A ladder of bounds on the lowest ¹Σ⁺, ³Σ⁺ and ³Π levels of BeLiH⁶⁺ (line with spacings R and 3R/2, R = 1 bohr)

Two electrons move in the continuum around fixed nuclei: H, Be and Li lie on a line in that order, with spacings R and 3R/2, where R = 1. In atomic units Ĥ = h₁ + h₂ + 1/r₁₂, with h = −∇²/2 − 1/r_H − 4/r_Be − 3/r_Li. Energies omit the nuclear repulsion, 4/1 + 12/1.5 + 3/2.5 = 13.2. The point group is C∞v, of whose rotations about the z axis only multiples of 45° are used to sort the states. In each of the sectors ¹Σ⁺ (totally symmetric), ³Σ⁺ and ³Π (transforming like x), the levels are E₀ ≤ E₁ ≤ …, with each multiplet counted once. Enclose E₀.

Bounds are rounded outwards (lower ones and ρ down, upper ones up). Percentage gaps come from the printed numbers.

The simplest bound unites the centres. With the hydrogen-like g_A = −∇²/2 − 8/r_A, h = (1/8)g_H + (1/2)g_Be + (3/8)g_Li, so dropping the repulsion and filling each g's shells gives at least −64 for singlets (1s²) and −40 for triplets (1s 2s). The states of h below −1.61 are counted by the eigenvalues above 1 of its Birman–Schwinger kernel. Expanding that in 1950 Sturmians, with a bound on the rest, shows that eigenvalue number 28 is at most 0.977, so there are only 27: 9×σ + 5×π + 3×δ + φ. Gaussian orbitals |i⟩ approximate those, and 5×σ + 2×π more allow for correlation. Bounds on their residuals prove h ≥ Σ eᵢ|i⟩⟨i| − 1.61(1 − P), where P projects on all 36. These are the main ones used below, with their radius about the centre of charge, their mean inverse distance from each kind of centre (which shows where they sit) and their e:

orbital | √⟨r²⟩ | ⟨1/r_H⟩ | ⟨1/r_Be⟩ | ⟨1/r_Li⟩ | e
1σ | 0.611 | 1.00 | 3.99 | 0.68 | −11.011
2σ | 1.13 | 0.43 | 0.76 | 2.94 | −7.619
3σ | 1.35 | 1.52 | 1.19 | 0.69 | −4.812
1π | 1.18 | 0.70 | 1.11 | 0.69 | −4.583
4σ | 1.3 | 0.67 | 1.23 | 0.93 | −4.250
2π | 1.6 | 0.57 | 0.72 | 0.84 | −3.353
5σ | 2.0 | 0.47 | 0.57 | 0.85 | −3.185
3π | 2.4 | 0.51 | 0.62 | 0.44 | −2.483
4π | 2.3 | 0.53 | 0.53 | 0.55 | −2.135

¹Σ⁺ has 14·15/2 (σ⊗σ) + 7·8/2 (π⊗π) + 3·4/2 (δ⊗δ) + 1·2/2 (φ⊗φ) = 140 configurations. ³Σ⁺ has 14·13/2 (σ⊗σ) + 7·6/2 (π⊗π) + 3·2/2 (δ⊗δ) = 115 configurations. ³Π has 14·7 (σ⊗π) + 7·3 (π⊗δ) + 3·1 (δ⊗φ) = 122 configurations. Without repulsion a configuration has its bare energy, the sum of its e. A state with an electron outside P is only known to lie above −11.011 − 1.61 = −12.621, a ceiling on every bound from these orbitals. Bazley's projection restores part of the repulsion: by Cauchy–Schwarz, 1/r₁₂ is at least the operator that is (Q r₁₂ Q)⁻¹ on a set Q of configurations and 0 elsewhere, so that replacement lowers every level.

Alone in Q, a configuration is lifted by 1/⟨r₁₂⟩, which is less than its true ⟨1/r₁₂⟩, while the others stay at their bare energies. The lowest few are:

sector | configuration | bare | ⟨r₁₂⟩ | bare + 1/⟨r₁₂⟩ | ⟨1/r₁₂⟩
¹Σ⁺ | (1σ)² | −11.011 − 11.011 = −22.022 | 0.5508 | −20.21 | 2.49
¹Σ⁺ | 1σ 2σ | −11.011 − 7.619 = −18.630 | 1.498 | −17.96 | 0.769
¹Σ⁺ | 1σ 3σ | −11.011 − 4.812 = −15.823 | 1.082 | −14.90 | 1.23
¹Σ⁺ | 1σ 4σ | −11.011 − 4.250 = −15.261 | 1.314 | −14.50 | 1.12
³Σ⁺ | 1σ 2σ | −11.011 − 7.619 = −18.630 | 1.524 | −17.97 | 0.713
³Σ⁺ | 1σ 3σ | −11.011 − 4.812 = −15.823 | 1.168 | −14.97 | 1.02
³Σ⁺ | 1σ 4σ | −11.011 − 4.250 = −15.261 | 1.347 | −14.52 | 0.875
³Σ⁺ | 1σ 5σ | −11.011 − 3.185 = −14.196 | 2.171 | −13.74 | 0.545
³Π | 1σ 1π | −11.011 − 4.583 = −15.594 | 1.211 | −14.77 | 0.985
³Π | 1σ 2π | −11.011 − 3.353 = −14.364 | 1.708 | −13.78 | 0.694
³Π | 1σ 3π | −11.011 − 2.483 = −13.494 | 2.202 | −13.04 | 0.577
³Π | 1σ 4π | −11.011 − 2.135 = −13.146 | 2.222 | −12.70 | 0.521

With Q made of all configurations of the lowest orbitals (18 s in all), each sector's first two levels are bounded as follows:

orbitals | size of Q in ¹Σ⁺ | E₀ ≥ | E₁ ≥ | size of Q in ³Σ⁺ | E₀ ≥ | E₁ ≥ | size of Q in ³Π | E₀ ≥ | E₁ ≥
1 | 1 | −20.207 | −18.630 | 0 | −18.630 | −15.823 | 0 | −15.594 | −14.364
2 | 3 | −20.194 | −17.946 | 1 | −17.974 | −15.823 | 0 | −15.594 | −14.364
3 | 6 | −20.181 | −17.936 | 3 | −17.962 | −15.261 | 0 | −15.594 | −14.364
5 | 7 | −20.175 | −17.936 | 3 | −17.962 | −15.261 | 3 | −14.766 | −14.364
8 | 13 | −20.113 | −17.922 | 7 | −17.956 | −14.947 | 8 | −14.752 | −13.754
12 | 25 | −20.111 | −17.910 | 16 | −17.946 | −14.942 | 14 | −14.749 | −13.754
18 | 47 | −20.090 | −17.908 | 34 | −17.945 | −14.917 | 36 | −14.725 | −13.749
27 | 67 | −20.088 | −17.905 | 49 | −17.943 | −14.917 | 63 | −14.722 | −13.730
31 | 94 | −20.043 | −17.900 | 73 | −17.938 | −14.879 | 87 | −14.700 | −13.727
36 | 140 | −19.902 | −17.883 | 115 | −17.931 | −14.865 | 122 | −14.687 | −13.708

For a normalized ψ of K symmetrized correlated Gaussians, λ = ⟨Ĥ⟩ is an upper bound and r = (Ĥ − λ)ψ is the residual. If λ < ρ ≤ E₁, then (Ĥ − E₀)(Ĥ − ρ) ≥ 0, which gives Temple's E₀ ≥ λ − ‖r‖²/(ρ − λ). Even with half its kinetic energy, h is certified to stay above −22. So with T the electrons' kinetic energy and any s > 0, Ĥ + c ≥ (T + s)/2 for c = 44 + s/2. Dividing the product by Ĥ + c discounts the residual's short wavelengths, and gives the weighted bound E₀ ≥ λ − μ(ρ + c)/(ρ − λ) for a certified μ ≥ 2⟨r|(T + s)⁻¹|r⟩. Both norms are rounded up far enough to cover the rounding of λ.

¹Σ⁺ has ρ = −17.883, s = 10 and c = 49:

K | λ | ‖r‖² | μ | Temple's bound | weighted bound | seconds
4 | −19.577 | 75.1 | 0.194 | −64.0 | −23.141 | 0.07
8 | −19.655 | 41.9 | 0.0581 | −43.4 | −20.676 | 0.1
16 | −19.684 | 28.9 | 0.0208 | −35.8 | −20.044 | 0.3
32 | −19.6926 | 12.0 | 0.00277 | −26.33 | −19.7403 | 0.6
64 | −19.69376 | 4.60 | 0.000286 | −22.24 | −19.69868 | 2.0
128 | −19.693865 | 1.90 | 2.38×10⁻⁵ | −20.75 | −19.694274 | 7.1
256 | −19.6938732 | 1.09 | 2.47×10⁻⁶ | −20.296 | −19.6939157 | 25

In the last row ρ − λ = 1.8108732, so the weighted bound subtracts 2.47×10⁻⁶·31.117/1.8108732 ≤ 0.0000425.

³Σ⁺ has ρ = −14.865, s = 10 and c = 49:

K | λ | ‖r‖² | μ | Temple's bound | weighted bound | seconds
4 | −17.691 | 75.2 | 0.409 | −44.4 | −22.632 | 0.05
8 | −17.873 | 46.1 | 0.0866 | −33.2 | −18.856 | 0.1
16 | −17.913 | 27.9 | 0.0212 | −27.07 | −18.151 | 0.2
32 | −17.9216 | 12.1 | 0.00304 | −21.89 | −17.9556 | 0.5
64 | −17.92280 | 5.28 | 0.000325 | −19.65 | −17.92643 | 1.4
128 | −17.922924 | 2.14 | 2.82×10⁻⁵ | −18.623 | −17.923239 | 4.9
256 | −17.9229336 | 0.890 | 3.31×10⁻⁶ | −18.214 | −17.9229706 | 20

In the last row ρ − λ = 3.0579336, so the weighted bound subtracts 3.31×10⁻⁶·34.135/3.0579336 ≤ 0.0000370.

³Π has ρ = −13.708, s = 10 and c = 49 (its Gaussians also reach ³Φ, which Bazley's bound puts above −12.621):

K | λ | ‖r‖² | μ | Temple's bound | weighted bound | seconds
4 | −14.519 | 51.5 | 0.179 | −78.1 | −22.309 | 0.08
8 | −14.618 | 29.3 | 0.0627 | −46.9 | −17.050 | 0.2
16 | −14.654 | 17.4 | 0.0176 | −33.1 | −15.311 | 0.4
32 | −14.661 | 9.95 | 0.00354 | −25.2 | −14.793 | 1.4
64 | −14.6633 | 4.66 | 0.000553 | −19.55 | −14.6838 | 4.4
128 | −14.66350 | 1.74 | 0.000113 | −16.49 | −14.66768 | 14
256 | −14.66353 | 1.63 | 3.33×10⁻⁵ | −16.37 | −14.66476 | 44

In the last row ρ − λ = 0.95553, so the weighted bound subtracts 3.33×10⁻⁵·35.292/0.95553 ≤ 0.00123.

Here are the lower bounds together. In brackets is each one's gap to the best upper bound, relative to the ionization energy (the ion's ground energy, from a separate trial function, less this level's upper bound: −11.008 + 19.693 = 8.685 for ¹Σ⁺, −11.008 + 17.922 = 6.914 for ³Σ⁺, −11.008 + 14.663 = 3.655 for ³Π).

method | ¹Σ⁺ | ³Σ⁺ | ³Π
united centres | −64 (510%) | −40 (319%) | −40 (693%)
bare | −22.022 (27%) | −18.630 (10%) | −15.594 (25%)
Bazley, one configuration | −20.207 (5.9%) | −17.974 (0.74%) | −14.769 (2.9%)
Bazley, 36 orbitals | −19.902 (2.4%) | −17.931 (0.12%) | −14.687 (0.64%)
Temple | −20.296 (6.9%) | −18.214 (4.2%) | −16.37 (47%)
weighted | −19.6939157 (0.00049%) | −17.9229706 (0.00054%) | −14.66476 (0.034%)
E₀ ∈ | [−19.6939157, −19.6938732] | [−17.9229706, −17.9229336] | [−14.66476, −14.66353]

³Σ⁺ − ¹Σ⁺ is in [1.7709026, 1.7709821], and the first row whose bound on ³Σ⁺ proves that order is "bare". ³Π − ¹Σ⁺ is in [5.0291132, 5.0303857], and the first row whose bound on ³Π proves that order is "bare". Adding 13.2 for the centres puts ¹Σ⁺ above −6.494, at least 7.103 above separated ground-state Be²⁺ + Li³⁺ + H⁺ (at most −(4 − 5/16)² ≤ −13.597, by a screened 1s² trial function). Adding 13.2 for the centres puts ³Σ⁺ above −4.723, at least 7.777 above separated ground-state Be³⁺ + Li²⁺ + H⁺ (−8 − 9/2 = −12.5). The lowest triplet is ³Σ⁺, as the same methods give ³Π ≥ −14.66476, ³Δ ≥ −13.172 and at least −12.621 in every other sector. The last trial functions have these means, which are not bounds (Σ runs over the electrons, and equivalent centres are averaged):

state | kinetic energy | r₁₂ | 1/r₁₂ | Σ1/r_H | Σ1/r_Be | Σ1/r_Li
¹Σ⁺ | 13.488 | 0.640 | 2.147 | 1.976 | 7.287 | 1.402
³Σ⁺ | 12.636 | 1.56 | 0.693 | 1.425 | 4.719 | 3.650
³Π | 9.921 | 1.37 | 0.868 | 1.627 | 4.905 | 1.402